A moment bootstrap for the Kondo–Hubbard model on the square lattice at n = 1

Spin-½ electrons move on an infinite two-dimensional lattice. Each site i also has a localized spin ½, labelled i′. The bond vectors, in the lattice basis, are (1,0), (0,1). Each site has four bonds.

  H = −Σ_bonds t T_ij + Σ_sites [(U/2) q_i² + J_K S_i·S_i′],

with T_ij = Σ_σ (c†_iσ c_jσ + h.c.), q_i = n_i − 1 and S_i the spin at i. Here t = 1, U = 4 and J_K = 0.5. There is n = 1 electron per site, and e is the ground-state energy per site. Which families of operators raise the lower bound on e most?

Bounds on e are rounded outwards (lower ones down, upper ones up). Gaps and percentages come from the rounded bounds.

For any operators O_a, the matrix ⟨O_a† O_b⟩ is positive semidefinite. The expectation values (moments) of a ground state averaged over the symmetries of H, particle–hole included, obey this. So the least energy of all symmetric moments that do, and that have the given density, is a lower bound, which a sum of squares certifies. Sites are named by position, so 10 is the site at (1,0). The equation of motion
  [c↑(11), H] = −[c↑(01) + c↑(10) + c↑(12) + c↑(21)] + 4(n↓(11) − ½) c↑(11) + 0.25(S(11′)·σ c(11))↑
suggests which O to try, with σ the Pauli matrices.

Positive density matrices on single bonds, kept throughout, give e ≥ −3.1333. At that optimum the amplitudes g = ⟨c†_i↑ c_j↑⟩ around the unprimed orbital of a site have Σg² = 4 × 0.4831² ≈ 0.934, above Pauli's limit ⟨n↑⟩(1 − ⟨n↑⟩) = 0.500 × 0.500 ≈ 0.250. Operators are taken from windows: those of radius 0 to 2, counted in bonds, around the sites 00 01 10 hold 3, 10 and 21 sites. Taking as O every c_i and c†_i in the largest window gives −1.8284. That optimum has Σg² = 4 × 0.2134² ≈ 0.182. The orbital is empty, spin up, spin down or doubly occupied with probabilities 0.040, 0.460, 0.460 and 0.040, for which Cauchy–Schwarz allows 0.460(√0.040 + √0.040)² ≈ 0.074, so no state has these moments. Adding b_iσ = (2n_i,−σ − 1)c_iσ and S_i′ c_i gives −1.1468. With windows of radius 0, 1 and 2 this bound is −2.0215, −1.1735 and −1.1468.

Upper bounds come from trial states. Uncorrelated sites, filled at random so as to minimize just the on-site terms, have energy −0.375. A Fermi sea among frozen local spins (hardly any net spin) gives e ≤ −0.8853. Separate strips holding 4/5 of the bonds, in matrix-product states of bond dimension 120, give e ≤ −0.8498. A gap is the distance from a lower bound to −0.8853, relative to the energy −0.375 + 0.8853 = 0.5103 gained over the uncorrelated sites.

Each round now tries every remaining family and keeps the best. One-site operators fill the window of radius 2, and the others that of radius 1, which has 12 bonds. Here a pair i, j is a bond; a triple i, j, k is any three connected sites; l is two bonds from i. Adjoints and all spin components are included, and an index may be primed. A ground state also has ⟨[H, O]⟩ = 0, which is tried for number-conserving O of low degree whose equation needs no new moments. Trials above a size limit were skipped. Each entry is the rise of the rounded lower bound, in percent of the distance 0.2615 from −1.1468 to the upper bound, and 0 stands for anything under 0.05.
family | new moments at first | round 1 | round 2 | round 3
{n_i, n_i², S_i S_i′, S_i, c†_i c_j} | 197 | 0 | 0.3 | 0.1
{c_i c_i, c_i c_j} | 35 | 0 | 0 | 0
q_i c_j | 56 | 0.3 | 0.2 | 0.2
S_i c_j | 214 | 23.4 | kept | kept
c†_i c_j c_j | 56 | 0 | 0 | 0.1
S_i S_j | 306 | 0 | 0.2 | 0.2
{c†_i b_j, b†_i b_j} | 156 | 0 | 0 | 0
S_i b_j | 214 | 6.7 | 3.1 | 5.6
c†_i c_j c_k | 808 | 0 | 1.8 | not tried
S_i c_l | 420 | 7.9 | 6.8 | kept
S_i S_l | 626 | 0 | 0.7 | 0.8
⟨[H, O]⟩ = 0 | 0 | no equations | 0 | 0.3
Once S_i c_j is in, the gain from c†_i c_j c_k grows from 0% to 1.8%.

In the ladder each row adds to those above it. The last columns are some uncertified means at one optimum. Sums and limits use their unrounded values.
added | moments | largest matrix | seconds for this solve alone | lower bound | gap | S_i·S_i′ | q_i² | T_ij | Σg² | its Cauchy–Schwarz limit
bonds only | 25 | 10 | <0.1 | −3.1333 | 441% | −0.042 | 0.376 | 1.933 | 0.934 | 0.235
c_i | 30 | 21 | <0.1 | −1.8284 | 185% | −0.563 | 0.080 | 0.854 | 0.182 | 0.074
{b_i, S_i′ c_i} | 66 | 63 | <0.1 | −1.1468 | 51% | −0.377 | 0.170 | 0.649 | 0.105 | 0.141
S_i c_j | 280 | 111 | 0.5 | −1.0857 | 39% | −0.340 | 0.213 | 0.671 | 0.113 | 0.168
S_i c_l | 889 | 179 | 2 | −1.0680 | 36% | −0.340 | 0.217 | 0.666 | 0.111 | 0.170
S_i b_j | 1531 | 227 | 8 | −1.0534 | 33% | −0.338 | 0.224 | 0.666 | 0.111 | 0.174
A spin with four neighbours has Σ_j S_i·S_j ≥ −1.5. In the row 'bonds only', the unprimed orbital of a site holds a spin with probability 0.624, which allows −0.936, yet the sum is −1.857. The later rows respect this to 0.01 on that orbital.

From the bound −1.0534 after round 3, leaving out {b_i, S_i′ c_i} costs 0.4212; c_i costs 0.2157; S_i c_j costs 0.0246; S_i c_l costs 0.0242; S_i b_j costs 0.0146.

The gap 0.1681 of the best bound splits among the terms of H by the difference of their uncertified means:
term | coefficient per site | mean in the bound | in the best trial state | part of the gap
S_i·S_i′ | 0.5 | −0.3378 | −0.1807 | 0.0786
q_i² | 2 | 0.2239 | 0.2388 | 0.0298
T_ij | −2 | 0.6662 | 0.6363 | 0.0598
These approximate parts add up to 0.1682.

Result: −1.0534 ≤ e ≤ −0.8853, a gap of 33%.